Is there a gap in a chain of 4 species with biased exchange?

Each site of an infinite chain has the states |0⟩, |1⟩, |2⟩, |3⟩, and H = Σhᵢ, where hᵢ acts on 2 consecutive sites as P₁ + P₂ + P₃ + P₄ + P₅, with orthogonal projectors on
P₁: |01⟩ − 4|10⟩
P₂: |02⟩ − 4|20⟩
P₃: 3|03⟩ − |30⟩
P₄: 3|13⟩ − |31⟩
P₅: 2|23⟩ − |32⟩
Bound Δ, the infimum of the positive spectrum over all finite defects and domain walls between zero-energy states.

All bounds are rounded outwards (lower ones down, upper ones up). The percentage after “at least” comes from the printed bounds, and is rounded down.

The moves conserve the counts N(1), N(2) and N(3). Up to period 3, the repeating patterns on which no term acts are 0, 1, 2, 3, 12, 112 and 122.

Upper bounds. H maps a finite defect in such patterns only to other shapes and positions of it, and any positive level among these is at least Δ (z is the Bloch phase per step, tried at ±1). A search of hundreds of defects for low levels gave these examples:
- …000 1 000… only hops, in steps of 1. On it 17H = 17 − 4z − 4z⁻¹. At z = 1 this is 9/17.
- …000 3 000… only hops, in steps of 1. On it 10H = 10 − 3z − 3z⁻¹. At z = 1 this is 2/5.
- …222 3 222… only hops, in steps of 1. On it 5H = 5 − 2z − 2z⁻¹. At z = 1 this is 1/5.

On 3 sites, h₁+h₂ splits the strings on which it acts into connected classes:
001 010 100 (and 5 more with this spectrum): [[1,−4,0], [−4,17,−4], [0,−4,16]]/17, eigenvalues 0, 13/17, 21/17
003 030 300 (and 3 more with this spectrum): [[9,−3,0], [−3,10,−3], [0,−3,1]]/10, eigenvalues 0, 7/10, 13/10
013 031 103 130 301 310: [[163,−51,−40,0,0,0], [−51,170,0,0,−51,0], [−40,0,313,−51,0,0], [0,0,−51,170,0,−51], [0,−51,0,0,27,−40], [0,0,0,−51,−40,177]]/170, eigenvalues 0, 7/10 (×2), 13/10 (×2), 2
023 032 203 230 302 320: [[146,−68,−40,0,0,0], [−68,187,0,0,−51,0], [−40,0,313,−51,0,0], [0,0,−51,153,0,−68], [0,−51,0,0,27,−40], [0,0,0,−68,−40,194]]/170, characteristic polynomial x(x − 2)(425x² − 850x + 351)², eigenvalues 0, (85 − √1258)/85 (×2), (85 + √1258)/85 (×2), 2
123 132 312: [[8,−4,0], [−4,11,−3], [0,−3,1]]/10, characteristic polynomial x(50x² − 100x + 41), eigenvalues 0, (10 − 3√2)/10, (10 + 3√2)/10
213 231 321: [[9,−3,0], [−3,9,−4], [0,−4,2]]/10, characteristic polynomial x(25x² − 50x + 23), eigenvalues 0, (5 − √2)/5, (5 + √2)/5
223 232 322 (and 1 more with this spectrum): [[4,−2,0], [−2,5,−2], [0,−2,1]]/5, eigenvalues 0, 3/5, 7/5

Lower bounds. Let εₘ be the least nonzero level of m consecutive terms with open ends. Terms more than 1 apart commute, so their products are ≥ 0, and ‖h‖ ≤ 1. Squaring the block and adding its translates, as Knabe did, then gives Δ ≥ (mεₘ − 1)/(m − 1). Gosset and Mozgunov's weights j(m + 1 − j) on the terms give (35/32)(ε₅ − 1/7) at m = 5. A semidefinite program also finds a γ for which H² − γH splits into positive m-term pieces and positive distant products, so Δ ≥ γ.
m | largest matrix | εₘ ≥ | in the class of | Knabe | Gosset–Mozgunov | unknowns in the program | γ | seconds
2 | 6 | 0.5757 | 123 | 0.1514 | 0.1514 | 5 | 0.199999 | 0.06
3 | 12 | 0.4169 | 1223 | 0.125 | 0.162 | – | not run | 0.04
4 | 30 | 0.3415 | 12223 | 0.122 | 0.168 | – | not run | 0.09
5 | 90 | 0.2997 | 122223 | 0.124 | 0.171 | – | not run | 0.2

A short certificate, checked exactly, is M = {h₁,h₂} + ΣᵢΣ_P aᵢ(P) Pᵢ ≥ 0, where h = ΣP:
projector | a₁, a₂ | 1 − Σa
P₁, P₃, P₄ | 1/2, 3/10 | 1/5
P₂ | 1/3, 7/15 | 1/5
P₅ | 2/5, 2/5 | 1/5
The anticommutators have total weight 1 at distance 1, as in H², and farther terms commute and have products ≥ 0. So the translates of M add up to at most H² − (1/5)H, and Δ ≥ 1/5. On the tightest classes of connected states on which a term acts, M is
003 030 300 (and 3 more with this spectrum): [[27,−36,9], [−36,66,−18], [9,−18,5]]/100, characteristic polynomial x(5000x² − 4900x + 273), eigenvalues 0, 0.0593, 0.921
013 031 103 130 301 310: [[689,−642,−920,120,153,0], [−642,1122,120,0,−336,120], [−920,120,4139,−1092,0,153], [120,0,−1092,1122,120,−786], [153,−336,0,120,135,−200], [0,120,153,−786,−200,885]]/1700, characteristic polynomial x(5x − 14)(5000x² − 4900x + 273)², eigenvalues 0, 0.0593 (×2), 0.921 (×2), 14/5
021 201 210: [[170,−800,480], [−800,3833,−2532], [480,−2532,2448]]/8670, eigenvalues 0, 0.0618, 0.682
023 032 203 230 302 320: [[2212,−2772,−2440,360,612,0], [−2772,4539,480,0,−1161,360], [−2440,480,11617,−3123,0,612], [360,0,−3123,2601,480,−2940], [612,−1161,0,480,455,−920], [0,360,612,−2940,−920,4568]]/5100, eigenvalues 0, 0.00491, 0.0148, 1.20, 1.22, …
123 132 312: [[32,−52,12], [−52,89,−21], [12,−21,5]]/100, characteristic polynomial x(2500x² − 3150x + 41), eigenvalues 0, 0.0132, 1.25
213 231 321: [[27,−33,12], [−33,51,−20], [12,−20,8]]/100, characteristic polynomial x(1250x² − 1075x + 46), eigenvalues 0, 0.0452, 0.815
223 232 322 (and 1 more with this spectrum): [[8,−12,4], [−12,18,−6], [4,−6,2]]/25, eigenvalues 0 (×2), 28/25

The certificate meets the last defect's level, so Δ = 1/5 exactly. The level ε₅ exceeds Δ by at least 49%.